Bounds on the magnetization curve of the spin-1/2 Heisenberg antiferromagnet on a partly bond-decorated maple-leaf lattice, J = (1/3, 1, 1)

Spins 1/2 sit on the infinite maple-leaf lattice with an extra site on each bond of one kind. Its 2D cell has nine sites (A1 to A6, B1 to B3), and B2(−1,0) is B2 shifted by (−1,0) cells. Each cell's 18 bonds form three symmetry classes:
class 1, J₁ = 1/3: A1–A2, A1–A5, A2–A5, A3–A4, A3–A6, A4–A6 (original bonds, making triangles)
class 2, J₂ = 1: A1–B3, A2–B2, A3–B1, A4–B2(−1,0), A5–B1, A6–B3(0,1) (making three-site paths)
class 3, J₃ = 1: A1–A3(0,−1), A1–A4(1,0), A2–A3, A2–A6(1,0), A4–A5, A5–A6(0,−1) (original bonds, making hexagons)
H = Σ J Sᵢ·Sⱼ − h Σ Sᶻᵢ counts each bond once, with ħ = 1. Bound the ground-state energy per site e at every h ≥ 0, and the field h* at which all spins become polarized.

Decimal bounds and ranges are rounded outwards (lower ends down, upper ends up), the cone's coefficient of sin²θ up and its highest h down. Gaps and the trial energy's size come from the rounded bounds.

Let c₁, c₂, c₃ be the mean of ⟨S·S⟩ over each class, and m that of ⟨Sᶻ⟩, which by site letter is m = (2/3)m(A) + (1/3)m(B). Then e = (2/9)c₁ + (2/3)c₂ + (2/3)c₃ − hm. A piece with total spin T has Tᶻ ≤ T, so any rising line under its levels, plotted against T, is an operator inequality in Tᶻ. Averaged over the piece's symmetry copies, it holds for these means in any state. S₁, S₂, … are a piece's spins as listed, and a sum of spins shares its letter with its quantum number.

The bond A1–A2 has levels −3/4, 1/4 at T = 0, 1, so c₁ ≥ max[−3/4, 2m(A) − 3/4].
The bond A1–B3 likewise gives c₂ ≥ max[−3/4, m(A) + m(B) − 3/4].
The bond A1–A3(0,−1) likewise gives c₃ ≥ max[−3/4, 2m(A) − 3/4].
(a) On the three-arm star {A1, B3, A3(0,−1), A4(1,0)}, K = S₂+S₃+S₄ and T = S₁+K give S₁·K = (1/2)T(T+1) − (1/2)K(K+1) − 3/8. Its lowest level for each T is −3/4, −5/4, 3/4 at T = 0, 1, 2, and Tᶻ averages to 3m(A) + m(B). So
  c₂ + 2c₃ ≥ max[−5/4, 6m(A) + 2m(B) − 13/4].
(b) On the triangle {A1, A2, A5}, T = S₁+S₂+S₃ gives S₁·S₂ + S₁·S₃ + S₂·S₃ = (1/2)T(T+1) − 9/8. Its lowest level for each T is −3/4, 3/4 at T = 1/2, 3/2, and Tᶻ averages to 3m(A). So
  3c₁ ≥ max[−3/4, (9/2)m(A) − 3/2].
(c) On the two-arm star {B1, A3, A5}, K = S₂+S₃ and T = S₁+K give S₁·K = (1/2)T(T+1) − (1/2)K(K+1) − 3/8. Its lowest level for each T is −1, 1/2 at T = 1/2, 3/2, and Tᶻ averages to 2m(A) + m(B). So
  2c₂ ≥ max[−1, 3m(A) + (3/2)m(B) − 7/4].

Minimizing e under these, with c₁ ≤ 1/4, c₂ ≤ 1/4, c₃ ≤ 1/4, |m(A)| ≤ 1/2 and |m(B)| ≤ 1/2, gives a broken line:
h | optimal c₁, c₂, c₃ | optimal m(A), m(B) | e ≥
0 to 1 | −1/4, −1/2, −3/8 | 1/6, 1/12 | −23/36 − (5/36)h
1 to 4/3 | −1/4, −5/12, −5/12 | 1/6, 1/6 | −11/18 − (1/6)h
4/3 to 3 | −1/4, −3/20, −11/20 | 1/10, 1/2 | −47/90 − (7/30)h
3 to 7/2 | −1/4, −1/12, −5/12 | 1/6, 1/2 | −7/18 − (5/18)h
above 7/2 | 1/4, 1/4, 1/4 | 1/2, 1/2 | 7/18 − (1/2)h
As e is concave in h, and its slope is at least −1/2, only the corners need proof, each by a positive combination of the inequalities:
  h = 0: e = (1/3)(c₂ + 2c₃) + (2/9)c₁ + (1/3)c₂ ≥ −5/12 − 1/18 − 1/6 = −23/36
  h = 1: e = (1/3)(c₂ − m(A) − m(B)) + (1/3)(c₂ + 2c₃) + (1/9)(2c₁ − 3m(A)) ≥ −1/4 − 5/12 − 1/9 = −7/9
  h = 4/3: e = (4/9)(c₂ − m(A) − m(B)) + (2/9)(c₃ − 2m(A)) + (2/9)(c₂ + 2c₃) + (2/9)c₁ ≥ −1/3 − 1/6 − 5/18 − 1/18 = −5/6
  h = 3: e = (1/3)(−m(B)) + (2/3)(c₂ − m(A) − m(B)) + (2/3)(c₃ − 2m(A)) + (2/9)c₁ ≥ −1/6 − 1/2 − 1/2 − 1/18 = −11/9
  h = 7/2: e = (1/2)(−m(B)) + (2/3)(c₂ − m(A) − m(B)) + (2/3)(c₃ − 2m(A)) + (1/9)(2c₁ − 3m(A)) ≥ −1/4 − 1/2 − 1/2 − 1/9 = −49/36

Trial states give upper bounds. In the cone state the spins have azimuth 0° at A1, 120° at A2, 290° at A3, 50° at A4, 240° at A5, 170° at A6, 85° at B1, 325° at B2, 205° at B3, advancing by 120° and 120° per cell along the axes, and one polar angle θ. So e ≤ −0.3429 sin²θ + (7/18) cos²θ − (1/2)h cos θ, which is least at cos θ ≈ 0.3416 h, up to 1.
State 1 has all spins up: c₁ = 1/4, c₂ = 1/4, c₃ = 1/4 and m = 1/2, so e ≤ 7/18 − (1/2)h.

The pieces are added one at a time below. Gaps are relative to 0.342, the size of the trial energy at h = 0. The last column is what the inequalities allow once e is at most the trial energy, before that is rounded.
h | e ≥ from bonds | with (a) | with (b) | with (c) | e ≤ | gap | m over its saturated value
0 | −1.167 | −0.834 | −0.723 | −0.639 | −0.342 (cone) | 87% | ≤ 0.59
0.5 | −1.167 | −0.834 | −0.750 | −0.709 | −0.364 (cone) | 101% | ≤ 0.67
1 | −1.167 | −0.834 | −0.778 | −0.778 | −0.428 (cone) | 102% | ≤ 0.75
1.5 | −1.167 | −0.939 | −0.873 | −0.873 | −0.535 (cone) | 99% | ≤ 0.83
2 | −1.167 | −1.056 | −0.989 | −0.989 | −0.684 (cone) | 89% | 0.04 to 0.91
2.5 | −1.250 | −1.173 | −1.106 | −1.106 | −0.876 (cone) | 67% | 0.19 to 0.97
3 | −1.334 | −1.289 | −1.223 | −1.223 | −1.111 (state 1) | 33% | 0.33 to 1.00

Above h = 7/2 the lower bound equals the polarized state's energy, so h* ≤ 7/2. The cone is lower than that state up to h = 2.927. Small tilts εu, with u = −6, −5, 7, −5, 7, −6, −3, 0, 3 on A1, A2, A3, A4, A5, A6, B1, B2, B3 and reversed with each step along the first axis, do better. As Σ(uᵢ − uⱼ)² is 628, 412 and 868 by class, they change a cell's energy by ε²/2 times hΣSᵢuᵢ² − ΣJSᵢSⱼ(uᵢ − uⱼ)² = 119h − 1117/3, which is negative for h < 1117/357. So 3.128 ≤ h* ≤ 3.500.